Whole electrons as constraints: As₂⁺ as its bond stretches, (9e, 8o)

The bond length is set to r = 2.19, 4.4, 5.5 and 7 Å. At each point H is the Coulomb Hamiltonian of 9 electrons in the 8 active orbitals of a ²Ag CASSCF/cc-pVDZ solution, with 28 inner orbitals (7 ag, 1 b₁g, 3 b₂g, 3 b₃g, 1 au, 7 b₁u, 3 b₂u, 3 b₃u) kept full. The orbitals are instead those of ²B₂u at 2.19 Å. This finite model is defined by its integrals in double precision, and its lower bounds say nothing about the continuum.

The active orbitals are rotated to diagonalize their Löwdin population on one side of the bond, A (As1), assigned to A if that exceeds ½, and made natural within each side. At 7 Å, A has orbitals 1, 2, 3 and 4 of these (D2h labels; each is a mixture of the two symmetries shown):
1 (ag/b₁u): As1 4sσ
2 (b₂g/b₃u): As1 4pπ
3 (b₃g/b₂u): As1 4pπ
4 (ag/b₁u): As1 4pσ
5 (ag/b₁u): As2 4sσ
6 (b₂g/b₃u): As2 4pπ
7 (b₃g/b₂u): As2 4pπ
8 (ag/b₁u): As2 4pσ

E(r) is H's lowest doublet eigenvalue, in millihartree (mEh) from −4468.113 hartree, and the stretching energy is E(7 Å) − E(2.19 Å). Do the density-matrix lower bounds share out fractions of an electron, and what does it buy to forbid that?

Energy bounds are rounded outwards (lower ones down, upper ones up). The gaps and percentages that follow come from the printed numbers.

⟨H⟩ is linear in the one- and two-electron density matrices (the moments), so its minimum under conditions that every state obeys is a lower bound, here certified in interval arithmetic. The minimizing moments are called the optimum. With annihilators a, occupations n = a†a and their total N, ⟨B†B⟩ ≥ 0 for any linear combination B of monomials aa (D), a†a† (Q) or a†a (G). For aaa (T1) or a†aa (T2), the three-electron terms cancel in ⟨B†B + BB†⟩ ≥ 0. T2′ is ⟨B†B + CC†⟩ ≥ 0, where C is of type a†aa and B adds single annihilators to it. The moments are averaged over the doublet (Ψ's below, too), and obey the sum rules ⟨S²⟩ = 3/4 and ⟨X(N − 9)⟩ = 0 for X = 1 or a†a.

A count K, meaning a sum of occupations with integer coefficients, has integer eigenvalues, so ⟨(K − j)(K − j − 1)⟩ ≥ 0 for every whole j. This cut is linear in the moments. It says that if ⟨K⟩ has the fractional part f, then K's variance is at least f(1 − f), where G only asks for 0.

Full CI gives a numerically exact trial state Ψ, and a stretching energy of 130.417 mEh. Each lower bound below is followed by its gap to the trial energy, as a share of that. N_A counts the active electrons on A, and is listed by its mean and variance (rounded and uncertified). A ! marks a variance that no state could have.
r | E ≤ | N_A in Ψ | E ≥ by DQG | its N_A | E ≥ by DQG+T1+T2′ | its N_A
2.19 Å | −0.40 | 4.500, 0.652 | −44.2 (34%) | 4.500, 0.524 | −4.15 (2.9%) | 4.500, 0.624
4.4 Å | 119.046 | 4.500, 0.250 | 69.5 (38%) | 4.500, 0.021 ! | 78.3 (31%) | 4.500, 0.016 !
5.5 Å | 127.892 | 4.500, 0.250 | 68.0 (46%) | 4.500, 0.002 ! | 73.5 (42%) | 4.500, 0.001 !
7 Å | 130.017 | 4.500, 0.250 | 63.6 (51%) | 4.500, 0.000 ! | 68.5 (47%) | 4.500, 0.000 !
So at 7 Å, DQG and DQG+T1+T2′ share the charge between the sides as no state or mixture of states could.

At 7 Å, Ψ has the leading weights |21102111⟩ 0.494, |21112110⟩ 0.494, |01122111⟩ 0.0057, |21110112⟩ 0.0057 (digits are occupations), and the mean occupations 1.99, 1.00, 1.00, 0.51, 1.99, 1.00, 1.00, 0.51. The DQG optimum has 1.98, 0.87, 0.87, 0.78, 1.98, 0.87, 0.87, 0.78. Another doublet lies within 1 mEh of Ψ, so a difference in occupations need not be an error. A search over coefficients 0 and ±1 now adds, at first one at a time, cuts that are violated by over 0.001 (n with no arrow counts both spins). Each line describes the optimum under the cuts above it, only the first few are shown, and a sum marked ≈ was taken before rounding. From DQG, each line's cut is the best of up to six tried, except an opening one for N_A.

From DQG, where E ≥ 63.6:
K = N_A = n₁ + n₂ + n₃ + n₄ has the mean 1.977 + 0.870 + 0.870 + 0.783 ≈ 4.500 and, from its terms' variances and covariances, the variance 0.046 + 0.114 + 0.114 + 0.172 + 2(−0.012 − 0.012 − 0.023 − 0.032 − 0.073 − 0.073) ≈ 0.000, below 0.500×0.500 = 0.250 (in Ψ, 4.500 and 0.250). Imposing ⟨(K − 4)(K − 5)⟩ ≥ 0 gives E ≥ 125.31, with 93% of the gap closed.
K = n₁ + n₄ + n₅↑ + n₈ has the mean 4.299 and the variance 0.035, below 0.299×0.701 = 0.210 (in Ψ, 4.006 and 0.006). Imposing ⟨(K − 4)(K − 5)⟩ ≥ 0 gains next to nothing.

From DQG+T1+T2′, where E ≥ 68.5:
K = N_A = n₁ + n₂ + n₃ + n₄ has the mean 4.500 and the variance 0.000, below 0.500×0.500 = 0.250 (in Ψ, 4.500 and 0.250). Imposing ⟨(K − 4)(K − 5)⟩ ≥ 0 gives E ≥ 129.928, with 99.9% of the gap closed.
K = n₂ + n₃ + n₆ + n₇ − n₁↓ − n₄ − n₅ − n₈ has the mean −0.0164 and the variance 0.0077, below 0.9836×0.0164 = 0.0161 (in Ψ, −0.0058 and 0.0058). Imposing ⟨K(K + 1)⟩ ≥ 0 gains next to nothing.

At 4.4 Å, the orbitals are 1 [As1 4sσ, ag/b₁u], 2 [As1 4pπ, b₂g/b₃u], 3 [As1 4pπ, b₃g/b₂u], 4 [As1 4pσ, ag/b₁u], 5 [As2 4sσ, ag/b₁u], 6 [As2 4pπ, b₂g/b₃u], 7 [As2 4pπ, b₃g/b₂u] and 8 [As2 4pσ, ag/b₁u], with the first 4 on A. Ψ has the leading weights |21102111⟩ 0.491, |21112110⟩ 0.491, |01122111⟩ 0.0057, |21110112⟩ 0.0057, and the mean occupations 1.99, 1.00, 1.00, 0.51, 1.99, 1.00, 1.00, 0.51. The DQG optimum has 1.97, 0.85, 0.85, 0.83, 1.97, 0.85, 0.85, 0.83.

From DQG, where E ≥ 69.5:
K = N_A = n₁ + n₂ + n₃ + n₄ has the mean 1.972 + 0.850 + 0.850 + 0.828 ≈ 4.500 and, from its terms' variances and covariances, the variance 0.054 + 0.130 + 0.130 + 0.151 + 2(−0.014 − 0.014 − 0.025 − 0.068 − 0.050 − 0.050) ≈ 0.021, below 0.500×0.500 = 0.250 (in Ψ, 4.500 and 0.250). Imposing ⟨(K − 4)(K − 5)⟩ ≥ 0 gives E ≥ 106.57, with 75% of the gap closed.
K = n₁ + n₄ + n₈ has the mean 3.551 and the variance 0.018, below 0.551×0.449 = 0.247 (in Ψ, 3.014 and 0.025). Imposing ⟨(K − 3)(K − 4)⟩ ≥ 0 gives E ≥ 107.09, with 76% of the gap closed so far.
K = n₁↑ + n₂ + n₃ has the mean 2.714 and the variance 0.076, below 0.714×0.286 = 0.204 (in Ψ, 2.993 and 0.009). Imposing ⟨(K − 2)(K − 3)⟩ ≥ 0 gives E ≥ 107.61, with 77% of the gap closed so far.
K = n₅↑ + n₆ + n₇ has the mean 2.694 and the variance 0.052, below 0.694×0.306 = 0.212 (in Ψ, 2.993 and 0.009). Imposing ⟨(K − 2)(K − 3)⟩ ≥ 0 gives E ≥ 108.21, with 78% of the gap closed so far.

From DQG+T1+T2′, where E ≥ 78.3:
K = N_A = n₁ + n₂ + n₃ + n₄ has the mean 4.500 and the variance 0.016, below 0.500×0.500 = 0.250 (in Ψ, 4.500 and 0.250). Imposing ⟨(K − 4)(K − 5)⟩ ≥ 0 gives E ≥ 117.03, with 95% of the gap closed.
K = n₁ + n₄ + n₅ + n₈ has the mean 5.294 and the variance 0.063, below 0.294×0.706 = 0.208 (in Ψ, 5.000 and 0.000). Imposing ⟨(K − 5)(K − 6)⟩ ≥ 0 gives E ≥ 117.768, with 97% of the gap closed so far.

The lower bounds after up to 113 such cuts each (at most 12 a round), with the share of each gap that the cut for N_A alone closes, and that all of them close (– if the search found none violated by over 0.001 at the start, or there was no gap):
r | DQG and cuts | N_A alone | all cuts | DQG+T1+T2′ and cuts | N_A alone | all cuts
2.19 Å | −40.7 (31%) | – | 8.0% | −4.06 (2.8%) | – | 2.4%
4.4 Å | 109.26 (7.5%) | 75% (E ≥ 106.57) | 80% | 118.071 (0.75%) | 95% (E ≥ 117.03) | 98%
5.5 Å | 124.49 (2.6%) | 90% (E ≥ 121.65) | 94% | 127.760 (0.10%) | 99.5% (E ≥ 127.642) | 99.8%
7 Å | 128.196 (1.4%) | 93% (E ≥ 125.31) | 97% | 129.983 (0.026%) | 99.9% (E ≥ 129.928) | 99.9%

At 7 Å, DQG with cuts (12 s, the whole search included) is tighter than DQG+T1+T2′ without (2.2 s). In this orbital space the stretching energy is at least 63.6 − (−0.40) = 64 mEh by DQG, and at least 129.983 − (−0.40) = 130.383 by DQG+T1+T2′ and cuts.